An acceptor in a spherical valence band without spin–orbit coupling

The Luttinger parameters are γ₁ = 1 and γ₂ = γ₃ = 0.4. With spin-1 matrices J, in effective atomic units, H = 1.3p² − 1.2(p·J)² − 1/r. Enclose E, the lowest level with total angular momentum F = 1 and even parity, in the 3D continuum.

Bounds are rounded outwards (lower ones down, upper ones up), and each ε up to which W ≥ 0 is proved is rounded down. Gaps and percentages come from the printed numbers.

The bands' inverse masses are 0.2 and 2.6. The kinetic energy is ½p·Gp for a 9×9 matrix G, whose symmetric choice has eigenvalues −1 (×3), 1.4 (×5) and 5. The momenta commute, so 1.2iε_abc J_c can be added to G_ab for free, which makes them 0.2 (×8) and 7.4.

The kinetic energy is at least 0.1p², and the sector's lowest Coulomb level has n = 1, so E ≥ −1/(2·0.2·1²) ≥ −2.500. From above, the trial function e^(−λr) with nℓ = 1s has ⟨H⟩ = 0.5λ² − λ, and λ = 1 gives E ≤ −0.5.

To prove E ≥ ε, show that H − ε has no negative eigenvalue. For a share t of the kinetic energy, write H − ε = [t(p² + λ²)/2 − 1/r] + W. The bracket is diagonal in the Sturmians, which are Coulomb functions with the common exponent λ and ⟨1/r⟩ = 1. Its entries are tλn − 1, with n = radial nodes + ℓ + 1, so only the first few are negative. W is a sum of squares ‖Xψ‖². Projecting each Xψ on a few Sturmians can only lower it, and leaves a finite matrix (Bazley–Fox).

Take t = 0.19, λ = 4.2 and ε = −1.676, so that W = ½p·(G − 0.19)p + 0.0002. Drop the last term, which is positive. Let c₁ to c₁₀ be ψ's coefficients on (nℓ) = 1s, 2s, 3s, 3d, 4s, 4d, 5s, 5d, 6s, 6d. The bracket is nonnegative on all others, and on these it gives
  −0.202c₁² + 0.596c₂² + 1.394c₃² + 1.394c₄² + 2.192c₅² + 2.192c₆² + 2.99c₇² + 2.99c₈² + 3.788c₉² + 3.788c₁₀².
Projected on n ≤ 5, the term in p·(G − t)p adds
  1.652(c₁ + (31√2/68)c₂ − (3√3/34)c₃ + 2.363c₄ − (4/17)c₅ + 1.286c₆ − (5√5/34)c₇ + 0.8593c₈ − (5√6/68)c₉ + 0.4210c₁₀)²
  + 2.326(c₂ + (25√6/93)c₃ − 0.2908c₄ − (8√2/31)c₅ + 1.995c₆ − (5√10/31)c₇ + 1.333c₈ − (5√3/31)c₉ + 0.6529c₁₀)²
  + 2.744(c₃ − (16√5/81)c₄ + (3√3/10)c₅ − (8√30/135)c₆ − (√15/5)c₇ + 2.024c₈ − (3√2/10)c₉ + 0.9916c₁₀)²
  + 0.1864(c₄ + 0.3922c₆ − 0.04302c₈ − 0.02108c₁₀)²
  + 2.552(c₅ − (16√10/81)c₆ − (√6/3)c₉ + 1.908c₁₀)²
  + 0.2101(c₆ + 0.4468c₈ − 0.05375c₁₀)²
  + 0.2089(c₈ + (√6/4)c₁₀)²
  + 0.1247(c₁₀)².
The sum has the diagonal 1.45, 3.61, 5.19, 11.5, 5.89, 15.7, 5.42, 19.8, 6.22, 17.3. Eliminating c₁₀ down to c₁ gives the pivots 17.3, 4.35, 15.8, 3.37, 13.1, 2.86, 10.2, 1.91, 1.02, 0.014. With no negative pivots, E ≥ −1.676.

Now every square is projected on n ≤ N + 1. The upper bound is Rayleigh–Ritz's on n ≤ N, with its own λ, and both are checked in interval arithmetic.
N | functions | λ | t | lower | upper | gap/binding | seconds, given λ
1 | 1 | 4 | 0.198 | −1.74 | −0.5 | 0.77 | 0.04
2 | 2 | 4 | 0.198 | −1.70 | −0.5 | 0.74 | 0.06
3 | 4 | 4 | 0.198 | −1.634 | −1.525 | 0.068 | 0.06
5 | 8 | 4 | 0.198 | −1.6217 | −1.592 | 0.018 | 0.05
7 | 12 | 4 | 0.198 | −1.6180 | −1.6082 | 0.0061 | 0.05
10 | 18 | 4 | 0.198 | −1.6159 | −1.6120 | 0.0024 | 0.05
14 | 26 | 4 | 0.198 | −1.61491 | −1.61371 | 7.4e-4 | 0.06
20 | 38 | 4 | 0.198 | −1.61448 | −1.614108 | 2.3e-4 | 0.07
28 | 54 | 4 | 0.198 | −1.61431 | −1.614178 | 8.2e-5 | 0.09
40 | 78 | 4 | 0.198 | −1.614239 | −1.6141948 | 2.7e-5 | 0.1
56 | 110 | 4 | 0.198 | −1.614214 | −1.6141974 | 1.0e-5 | 0.2
80 | 158 | 4 | 0.198 | −1.6142036 | −1.6141979 | 3.5e-6 | 0.5
The binding energy obeys 1.6141979 ≤ −E ≤ 1.6142036, and relative gaps use its lower end. The earlier lower bounds fall short of the best upper one by 55% (heaviest mass) and 3.8% (the worked projection).

At N = 40 and λ = 4, a small t leaves more Sturmians with tλn < 1, and a large t makes W ≥ 0 fail sooner:
t | 1/(tλ) | W ≥ 0 is proved up to ε = | lower
0.02 | 12.5 | −0.160 | −1.6164
0.05 | 5.00 | −0.400 | −1.61477
0.1 | 2.50 | −0.800 | −1.61442
0.19 | 1.32 | −1.520 | −1.614248
0.198 | 1.26 | −1.584 | −1.614239

The best Ritz function's moments (uncertified), with the first trial's in brackets, are ⟨1/r⟩ ≈ 3.23 (1.00), ⟨r⟩ ≈ 0.522 (1.50) and ⟨p²⟩ ≈ 15.2 (1.00). The weights of ℓ = 0 and 2 are 0.7702 and 0.2298.

Other levels, bounded the same way:
sector | level | lower | upper | level − E ≥ | ≤
F = 2, odd | 1 | −0.4135 | −0.4134 | 1.2006 | 1.2009
F = 3, even | 1 | −0.1944 | −0.1943 | 1.4197 | 1.4200

Varying a factor on γ₂ and γ₃:
factor | binding at least | at most
0.3 | 0.5462 | 0.5464
0.6 | 0.7048 | 0.7049
0.9 | 1.1875 | 1.1877
1 | 1.6141 | 1.6143